Heat-bath dynamics of the paths of a 3-state Markov chain

A doubly infinite sequence of the letters a, b, c is a stationary Markov chain, whose transition matrix is [[3,1,0], [2,0,2], [2,1,1]]/4. At rate 1 each site is redrawn given all the others. Bound the generator's gap Δ in equilibrium.

All bounds are rounded outwards (lower ones down, upper ones up). The percentage width comes from the printed bounds, as does the percentage after “at least”, which is rounded down.

Minus the generator is H = Σhᵢ, with projectors hᵢ = 1 − (conditional average over site i). In each context, with a dot for that site, the odds of a:b:c are
9:2:0 in a·a
3:0:2 in b·a
1:0:1 in b·b
3:1:1 in c·a
2:0:1 in c·b
0:2:1 in c·c
Elsewhere its value is forced.
The moves connect all fillings of 4 or more sites, so only constants are invariant.

Path coupling gives Δ ≥ κ if a one-site difference between two copies always heals faster, by κ, than it spreads. The same update rule extends to forbidden configurations, so the copies may pass through those. The difference heals at rate 1, and spreads at the total variation by which it shifts a neighbour's law. When the site beyond is a, b, c, that is:
difference | left | right | worst total
a/b | 2/11, 1/10, 1/5 | 2/5, 1/2, 1 | 6/5
a/c | 9/11, 3/5, 3/5 | 12/55, 1/3, 1/3 | 38/33
b/c | 1, 1/2, 2/3 | 1/5, 1/6, 2/3 | 5/3
So κ = 1 − 5/3 = −2/3, which fails.

On 2 free sites (in parentheses) between fixed ones, the slowest blocks of H are
a(aa,ab,ba,bc)a: [[20,−10,−10,0], [−45,45,0,0], [−45,0,67,−22], [0,0,−33,33]]/55, characteristic polynomial x(x − 1)(605x² − 1210x + 387), eigenvalues 0, (55 − √1090)/55, 1, (55 + √1090)/55
a(aa,ba,bc)b: [[4,−4,0], [−18,29,−11], [0,−11,11]]/22, characteristic polynomial x(22x² − 44x + 13), eigenvalues 0, (22 − 3√22)/22, (22 + 3√22)/22
c(aa,ba,bc,ca,cc)b: [[12,−6,0,−6,0], [−18,39,−15,−6,0], [0,−15,25,0,−10], [−18,−6,0,34,−10], [0,0,−20,−20,40]]/30, characteristic polynomial x(x − 1)(x − 2)(18x² − 36x + 13), eigenvalues 0, (6 − √10)/6, 1, (6 + √10)/6, 2
c(ab,bc,cb,cc)c: [[1,0,−1,0], [0,1,0,−1], [−2,0,3,−1], [0,−2,−2,4]]/3, characteristic polynomial x(x − 1)(3x² − 6x + 1), eigenvalues 0, (3 − √6)/3, 1, (3 + √6)/3

A short certificate, checked exactly, is M = 0.36{h₁,h₂} + 0.6{h₂,h₃} + 0.04{h₃,h₄} + 0.63{h₁,h₃} + 0.37{h₂,h₄} + {h₁,h₄} + ΣᵢΣ_P aᵢ(P) Pᵢ ≥ 0, where h = ΣP, with one projector P for each context:
context | a₁, a₂, a₃, a₄ | 1 − Σa
a·a | 0.25, 0.55, 0.1, 0.01 | 0.09
b·a | 0.12, 0.45, 0.32, 0.02 | 0.09
b·b | 0.13, 0.35, 0.4, 0.03 | 0.09
c·a | 0.33, 0.3, 0.25, 0.03 | 0.09
c·b | 0, 0.56, 0.3, 0.05 | 0.09
c·c | −0.04, 0.4, 0.5, 0.05 | 0.09
The anticommutators have total weight 1 at each distance up to 3, as in H², and farther terms commute and have products ≥ 0. So the translates of M add up to at most H² − 0.09H, and Δ ≥ 0.09.

The transfer matrix on a, b, c is [[3,1,0], [2,0,2], [2,1,1]]/4. From (4x + 1)(4x − 1)(x − 1) = 0 its top eigenvalue is 1, with left vector (10, 3, 2) and right (1, 1, 1). So P(aa) = 1/2, P(ab) = 1/6, P(ba) = 1/10, P(bc) = 1/10, P(ca) = 1/15, P(cb) = 1/30, P(cc) = 1/30.

Upper bounds. A test function Σₓe^(ikx)uₓ gives Δ ≤ f/S, its Dirichlet form over its variance, per site. Below, [w] is 1 where the string w occurs and 0 elsewhere. For u = [b] − [c] at k = π, f sums probability × rate × |change|² over one direction of each move that contributes: (c→a)a 1/15 × 3/5 × 1; a(b→a)a 1/12 × 9/11 × 1; b(c→a)b 1/40 × 1/2 × 1; c(b→a)a 1/60 × 3/5 × 1; c(c→a)b 1/120 × 2/3 × 1; c(c→b)a 1/60 × 1/5 × 4; c(c→b)c 1/120 × 2/3 × 4. S is the Fourier sum of the covariances at all distances. The best few distinct bounds from each length of string, with k the best multiple of π/2 or π/3 for each u:
u | mean | covariance at distance 0, 1, … | k | S | f | Δ ≤
[a] | 2/3 | 2/9, 1/18, 1/72 | 0 | 10/27 | 1079/7920 | 0.368
[b] | 1/5 | 4/25, −1/25, 1/100 | π | 4/15 | 431/4950 | 0.327
[a] − [c] | 8/15 | 116/225, 41/225, 29/900 | 0 | 3284/3375 | 3161/9900 | 0.329
[b] − [c] | 1/15 | 74/225, −47/450, 37/1800 | π | 134/225 | 0.172 | 0.289
[ab] | 1/6 | 5/36, −1/36, −1/144 | π | 11/60 | 683/7920 | 0.471
[bc] | 1/10 | 9/100, −1/100, 1/400 | π | 7/60 | 173/3600 | 173/420
[aab] | 1/8 | 7/64, −1/64, −1/64 | π | 37/320 | 97/1760 | 194/407
[abc] | 1/12 | 11/144, −1/144, −1/144 | π | 19/240 | 49/1440 | 49/114
Optimizing u on 2, 3, 4, 5, 6 sites (4, 9, 20, 45, 101 parameters, 0.1 s) gives Δ ≤ 0.206, 0.1790, 0.17619, 0.17583, 0.17579 at k = π.

Lower bounds. Let εₘ be the least nonzero level of m consecutive terms with the worst fixed boundary. Terms more than 1 apart commute, so their products are ≥ 0, and ‖h‖ ≤ 1. Squaring the block and adding its translates, as Knabe did, then gives Δ ≥ (mεₘ − 1)/(m − 1), which no length below makes positive. More flexibly, a semidefinite program makes Σᵢⱼhᵢhⱼ/(m − |i − j|) − γΣhᵢ/m + Y⊗1 − 1⊗Y ≥ 0 on the block, where Y acts on the excited states of m − 1 terms, within each class of strings that they connect. Over all translates Y cancels and only distant products are missing, so H² ≥ γH and Δ ≥ γ.
m | largest matrix | εₘ ≥ | that boundary | unknowns in Y | γ | seconds
2 | 7 | 0.1835 | c…c | 8 | fails (≈ −0.50) | 0.02
3 | 16 | 0.0671 | c…c | 62 | 0.103 | 0.07
4 | 36 | 0.0177 | a…c | 366 | 0.164 | 0.2
5 | 81 | 0.0210 | a…c | 1983 | 0.17529 | 3
6 | 182 | 0.0224 | a…c | – | not run | 0.07
7 | 409 | 0.0226 | a…c | – | not run | 0.4

What mattered at m = 5. Each version of that inequality is limited by a worst block state (uncertified), whose products at distance 0, 1, … add up to about the best γ, in units of its energy. With Y = 0 it has <1, 9, 25, 43, 23% of its energy on successive terms, whereas Y forces equal shares.
version | % of its energy in the leading contexts | products by distance | γ
Y = 0 | c·c: 59, c·b: 18, b·b: 9, b·a: 8, the rest: 6 | 1.000, −1.254, 0.040, 0.004, 0.001 | none
no products beyond distance 1 | a·a: 41, b·a: 32, c·a: 10, b·b: 6, the rest: 11 | 1.000, −0.857 | 0.143
full | a·a: 41, b·a: 31, c·a: 10, b·b: 7, the rest: 11 | 1.000, −0.848, 0.018, 0.005, 0.001 | 0.17529

So 0.17529 ≤ Δ ≤ 0.17579, a width of 0.28% of the upper bound. The level ε₇ ≤ 0.0227, with ≈0, <1, 1, 9, 24, 43, 23% of its energy on successive terms, lies at least 87% below Δ: the ends put it inside the bulk gap.